Two bosons in a double well, in one dimension

Two bosons (ħ = m = 1) move in the continuum on the whole line, in the potential v(x) = −2.5/cosh²((x + 1.25)/0.75) − 2.5/cosh²((x − 1.25)/0.75). They have the Rydberg-dressed repulsion w(r) = 1/[1 + r⁶]. E is the lowest level, and E′ the second level.

Bounds, including those on v and orbital energies, are rounded outwards (lower ones down, upper ones up). Gaps come from the printed numbers.

Cutting the line at ±8 with Neumann conditions can only lower E, and v ≥ −0.001 outside. With one or two particles out there, their repulsion dropped and the rest bounded as below, the energy is at least −1.527 − 0.001 = −1.528 or −2 × 0.001 = −0.002. So a lower bound for |x| < 8 holds on the whole line, up to −1.528.

Inside the cuts, orbitals 1 to 5 have energies of at least −1.527, −1.312, −0.122, 0.019, 0.053. Dropping w gives E ≥ −2 × 1.527 = −3.054.

A preliminary trial state gives E ≤ −2.84. Bazley's inequality w ≥ P[P(w + c)⁻¹P]⁻¹P − c holds for any projection P and shift c > 0. If P keeps the orbital products with energy under the cutoff −2.84 + c, all others stay at or above −2.84, and a finite matrix gives the bound. For the orbitals (1,1) alone, ⟨w⟩ ≈ 0.427 would become 1/2.786 − 0.2 ≈ 0.159 at c = 0.2. The cutoff −2.64 keeps (1,1) and (1,2), where 1/(w + 0.2) ≈ [[2.786, 0], [0, 1.382]]. From unrounded entries and orbital energies, H becomes [[−2.8943, 0], [0, −2.3139]], which gives −2.895. The best trial state's main configurations in the first eight orbitals have these uncertified weights.
orbitals | energy | in that matrix's lowest state | in the best trial state (hard-wall orbitals)
(1,1) | −2 × 1.527 = −3.054 | 1.0000 | 0.7504
(2,2) | −2 × 1.312 = −2.624 | left out | 0.2426
(1,3) | −1.527 − 0.122 = −1.649 | left out | 0.0050
(1,5) | −1.527 + 0.053 = −1.474 | left out | 0.0005
(3,3) | −2 × 0.122 = −0.244 | left out | 0.0004
all others | – | under 0.0005 | 0.0011

Rayleigh–Ritz with walls at ±8 gives upper bounds, and gaps are relative to w's effect, 0.209.
c | cutoff | Neumann states | lower | upper | gap | time
0.2 | −2.64 | 2 | −2.90 | −2.62 | 134% | 20 ms
1.5 | −1.34 | 7 | −2.8481 | −2.8404 | 3.7% | 20 ms
3 | 0.16 | 27 | −2.8453 | −2.8435 | 0.86% | 20 ms
5 | 2.16 | 74 | −2.84482 | −2.84443 | 0.19% | 30 ms
10 | 7.16 | 182 | −2.84467 | −2.84450 | 0.081% | 40 ms
30 | 27.16 | 603 | −2.8446017 | −2.8445977 | 0.0019% | 0.31 s
At the fixed cutoff 7.16, c = 0.5 gives −2.846060, c = 5 gives −2.844803, c = 10 gives −2.844661 and c = 11 gives only the omitted states' 7.16 − 11 = −3.84. Altogether −2.8446017 ≤ E ≤ −2.8445977.

The same method encloses the other states.
state | bound without w (inside the cuts) | main orbitals and weight | lower | upper | minus E
second level | −2.839 | (1,2), 96% | −2.133607 | −2.133585 | [0.7109907, 0.7110167]
third level | −2.624 | (2,2), 73% | −2.047419 | −2.047398 | [0.7971787, 0.7972037]

Other repulsions give:
w | E | E′ − E
0.1/[1 + r⁶] | [−3.01366, −3.01365] | [0.25181, 0.25184]
0.25/[1 + r⁶] | [−2.96547, −2.96546] | [0.31557, 0.31560]
0.5/[1 + r⁶] | [−2.90885, −2.90884] | [0.44003, 0.44006]
1.5/[1 + r⁶] | [−2.80780, −2.80779] | [0.95534, 0.95544]